Handy–Bessis bounds for the potential −1/r − 3r + 0.1r³ (two dimensions, ℓ = 0)

A particle in two dimensions has H = ½p² + V(r), with V = −1/r − 3r + 0.1r³ and ħ = m = 1. Its angular momentum is ℓ = 0. Bound the lowest level of this sector, E₀.

Bounds, including derived ones, are rounded outwards (lower ones down, upper ones up). Widths and widening factors come from the printed numbers.

The reduced radial function u obeys −0.5u″ + Uu = Eu, with U = −0.125r⁻² − r⁻¹ − 3r + 0.1r³, and vanishes at the origin like √r. The lowest state has no node, so μₜ = ∫rᵗ Gu dr, with G = √r, are the moments of a positive measure. For a test function Gh, (H − E)Gh = GR with
  R = −0.5h″ − 0.5r⁻¹h′ + (0.1r³ − 3r − r⁻¹ − E)h.
At E = E₀, ∫GRu dr = 0. Taking h = rᵗ gives
  0.1μₜ₊₃ − 3μₜ₊₁ − Eμₜ − μₜ₋₁ − 0.5t²μₜ₋₂ = 0
With μ₀ = 1, in terms of E, μ₁, μ₋₁ and μ₂,
  μ₃ = 10E + 30μ₁ + 10μ₋₁
  μ₄ = 10 + 10Eμ₁ + 5μ₋₁ + 30μ₂
  μ₅ = 20 + 300E + 910μ₁ + 300μ₋₁ + 10Eμ₂
  μ₆ = 300 + 100E² + 45μ₁ + 600Eμ₁ + 150μ₋₁ + 100Eμ₋₁ + 910μ₂

Their Hankel matrix must be positive, also when weighted by r⁻¹. For instance,
  μ₁μ₃ − μ₂² = 10Eμ₁ + 30μ₁² + 10μ₁μ₋₁ − μ₂² ≥ 0
  μ₂μ₄ − μ₃² = −100E² − 600Eμ₁ + 10μ₂ − 200Eμ₋₁ − 900μ₁² + 10Eμ₁μ₂ − 600μ₁μ₋₁ + 30μ₂² + 5μ₂μ₋₁ − 100μ₋₁² ≥ 0
Where that fails, some h has R > 0, which the integral above forbids at E₀. At E = −6.4,
  h = r⁵ + 300r⁴ − 3300r³ + 11000r² − 10600r + 5200
  h′ = 5r⁴ + 1200r³ − 9900r² + 22000r − 10600
  h″ = 20r³ + 3600r² − 19800r + 22000
  R = 0.1r⁸ + 30r⁷ − 333r⁶ + 206.4r⁵ + 10759r⁴ − 53912.5r³ + 103100r² − 79590r + 21880 + 100r⁻¹
R is positive for r > 0, with minimum 400 at r ≈ 3.17. As h > 0 too, the local energy E + R/h exceeds E, and E₀ > −6.4 (Barta).
At E = −5.8,
  h = r⁷ + 400r⁶ − 7200r⁵ + 48000r⁴ − 148800r³ + 224000r² − 177000r + 63400
  h′ = 7r⁶ + 2400r⁵ − 36000r⁴ + 192000r³ − 446400r² + 448000r − 177000
  h″ = 42r⁵ + 12000r⁴ − 144000r³ + 576000r² − 892800r + 448000
  R = 0.1r¹⁰ + 40r⁹ − 723r⁸ + 3605.8r⁷ + 9039r⁶ − 163784.5r⁵ + 707100r⁴ − 1486700r³ + 1595000r² − 771200r + 96720 + 25100r⁻¹
R is positive for r > 0, with minimum 90 at r ≈ 3.83. Here h changes sign at r ≈ 1.16 and 4.53. Kept only where h < 0, so that hR < 0, the test function is a trial state of energy below E, so E₀ < −5.8.
The table has the best bounds found as more moments are used, each with an exactly checked h. Diagonalization guides the search for E. The interval's width is relative to the first excitation energy in this sector, E₁ − E₀ ≈ 1.27.

moments up to | matrix size | E₀ | width | seconds
r⁴ | 3 | none | — | 0.02
r⁶ | 4 | [−7.98, −3.17] | 3.8 | 0.06
r⁸ | 5 | [−6.25, −4.76] | 1.2 | 0.05
r¹⁰ | 6 | [−6.24, −5.82] | 0.33 | 0.05
r¹² | 7 | [−6.044, −5.90] | 0.11 | 0.06
r¹⁴ | 8 | [−6.020, −5.979] | 0.032 | 0.07
r¹⁶ | 9 | [−6.004, −5.990] | 0.011 | 0.08
r²⁰ | 11 | [−5.9981, −5.99706] | 8.2×10⁻⁴ | 0.1
r²⁴ | 13 | [−5.99754, −5.997460] | 6.3×10⁻⁵ | 0.2
r²⁸ | 15 | [−5.9974852, −5.9974800] | 4.1×10⁻⁶ | 0.3
r³² | 17 | [−5.99748126, −5.99748096] | 2.4×10⁻⁷ | 0.4

With moments up to r¹⁴: leaving out the matrix weighted by r⁻¹ widens the interval to [−6.05, −5.973], by a factor of 1.9. Any positive factor may multiply both the measure and the test function, which changes the recursion. With moments up to r¹⁴, and factors scaled to the diagonalized state's size:

factor | E₀ | width
exp(−0.14r) | [−6.026, −5.981] | 0.035
exp(−0.3r) | [−6.029, −5.986] | 0.034
exp(−r) | [−6.008, −5.962] | 0.036
exp(−0.02r²) | [−6.021, −5.984] | 0.029
exp(−0.05r²) | [−6.018, −5.991] | 0.021
exp(−0.13r²) | [−6.0008, −5.989] | 0.0093

With the factor exp(−0.13r²),
  R = −0.5h″ + (0.26r − 0.5r⁻¹)h′ + (0.1r³ − 0.0338r² − 3r + 0.26 − r⁻¹ − E)h
  0.1μₜ₊₃ − 0.0338μₜ₊₂ − 3μₜ₊₁ + [0.26(t + 1) − E]μₜ − μₜ₋₁ − 0.5t²μₜ₋₂ = 0
At E = −6.07,
  h = r⁷ − 110r⁵ + 700r⁴ − 1800r³ + 2630r² − 2100r + 880
  h′ = 7r⁶ − 550r⁴ + 2800r³ − 5400r² + 5260r − 2100
  h″ = 42r⁵ − 2200r³ + 8400r² − 10800r + 5260
  R = 0.1r¹⁰ − 0.0338r⁹ − 14r⁸ + 81.868r⁷ + 125.34r⁶ − 2639.96r⁵ + 10370.106r⁴ − 19854.02r³ + 20485.756r² − 11009r + 2410.4 + 170r⁻¹
R is positive for r > 0, with minimum 8.9 at r ≈ 1.69. Also h > 0, so E₀ > −6.07.
At E = −5.8,
  h = r⁷ − 20r⁶ + 100r⁵ + 300r⁴ − 3500r³ + 8830r² − 10000r + 4600
  h′ = 7r⁶ − 120r⁵ + 500r⁴ + 1200r³ − 10500r² + 17660r − 10000
  h″ = 42r⁵ − 600r⁴ + 2000r³ + 3600r² − 21000r + 17660
  R = 0.1r¹⁰ − 2.0338r⁹ + 7.676r⁸ + 94.5r⁷ − 813.54r⁶ + 832.8r⁵ + 11591.546r⁴ − 51182r³ + 89045.92r² − 70080r + 20216 + 400r⁻¹
R is positive for r > 0, with minimum 13 at r ≈ 2.30. Here h changes sign at r ≈ 1.27 and 4.69, so E₀ < −5.8.

moments up to | E₀ with this factor | width | seconds
r⁴ | ≤ −3.04 | — | 0.03
r⁶ | [−7.56, −4.78] | 2.2 | 0.04
r⁸ | [−6.38, −5.68] | 0.55 | 0.05
r¹⁰ | [−6.046, −5.85] | 0.15 | 0.05
r¹² | [−6.029, −5.982] | 0.037 | 0.06
r¹⁴ | [−6.0008, −5.989] | 0.0093 | 0.07
r¹⁶ | [−5.9997, −5.9967] | 0.0024 | 0.09
r²⁰ | [−5.99760, −5.997452] | 1.2×10⁻⁴ | 0.1
r²⁴ | [−5.997487, −5.9974799] | 5.6×10⁻⁶ | 0.2
r²⁸ | [−5.99748123, −5.99748099] | 1.9×10⁻⁷ | 0.3

Perturbation theory about the Coulomb potential −0.5/r, whose lowest state is √r exp(−r), multiplies that state by 1 + h₁ + h₂ + …, with
  h₁ = (−120r + 162r² − 8r³ − 3r⁴)/120
  h₂ = (172998r² − 119112r³ + 157647r⁴ − 18648r⁵ − 5096r⁶ + 480r⁷ + 63r⁸)/201600
Its partial sums, of the terms as rounded, compare with the best bounds on E₀ as follows.

order | energy term | sum | (sum − nearer bound)/(E₁ − E₀)
0 and 1 | −4.2 | −4.200 | 1.4
2 | −973/800 ≈ −1.216 | −5.416 | 0.46
3 | ≈ −1.412 | −6.828 | −0.65
4 | ≈ −162.609 | −169.437 | −130

Let E* be the lowest level for ℓ = 1. With test functions r^(3/2) exp(−0.13r²) h,
  R = −0.5h″ + (0.26r − 1.5r⁻¹)h′ + (0.1r³ − 0.0338r² − 3r + 0.52 − r⁻¹ − E)h
  0.1μₜ₊₃ − 0.0338μₜ₊₂ − 3μₜ₊₁ + [0.26(t + 2) − E]μₜ − μₜ₋₁ − 0.5t(t + 2)μₜ₋₂ = 0
  μ₃ = −5.2 + 10E + 30μ₁ + 10μ₋₁ + 0.338μ₂
  μ₄ = (2060600 + 845000E + 585000μ₁ + 2500000Eμ₁ + 4595000μ₋₁ + 7528561μ₂)/250000
At E = −6.05,
  h = r⁵ − 10r⁴ + 17r³ + 85r² − 263r + 233
  h′ = 5r⁴ − 40r³ + 51r² + 170r − 263
  h″ = 20r³ − 120r² + 102r + 170
  R = 0.1r⁸ − 1.0338r⁷ − 0.962r⁶ + 45.7954r⁵ − 157.273r⁴ − 105.3606r³ + 1486.7746r² − 2707.79r + 1453.81 + 161.5r⁻¹
R is positive for r > 0, with minimum 0.67 at r ≈ 3.30. Also h > 0, so E* > −6.05.
At E = −5.9,
  h = r⁷ − 19r⁶ + 137r⁵ − 460r⁴ + 699r³ − 290r² − 506r + 457
  h′ = 7r⁶ − 114r⁵ + 685r⁴ − 1840r³ + 2097r² − 580r − 506
  h″ = 42r⁵ − 570r⁴ + 2740r³ − 5520r² + 4194r − 580
  R = 0.1r¹⁰ − 1.9338r⁹ + 11.3422r⁸ + 14.6094r⁷ − 478.172r⁶ + 2372.5138r⁵ − 5250.398r⁴ + 4028.1028r³ + 4310.9534r² − 9703.58r + 4599.94 + 302r⁻¹
R is positive for r > 0, with minimum 0.26 at r ≈ 2.60. Here h changes sign at r ≈ 1.08 and 5.27, so E* < −5.9.
Moments up to r²⁸ put E* in [−5.93365714, −5.93365705], and E* − E₀ in [0.06382385, 0.06382418].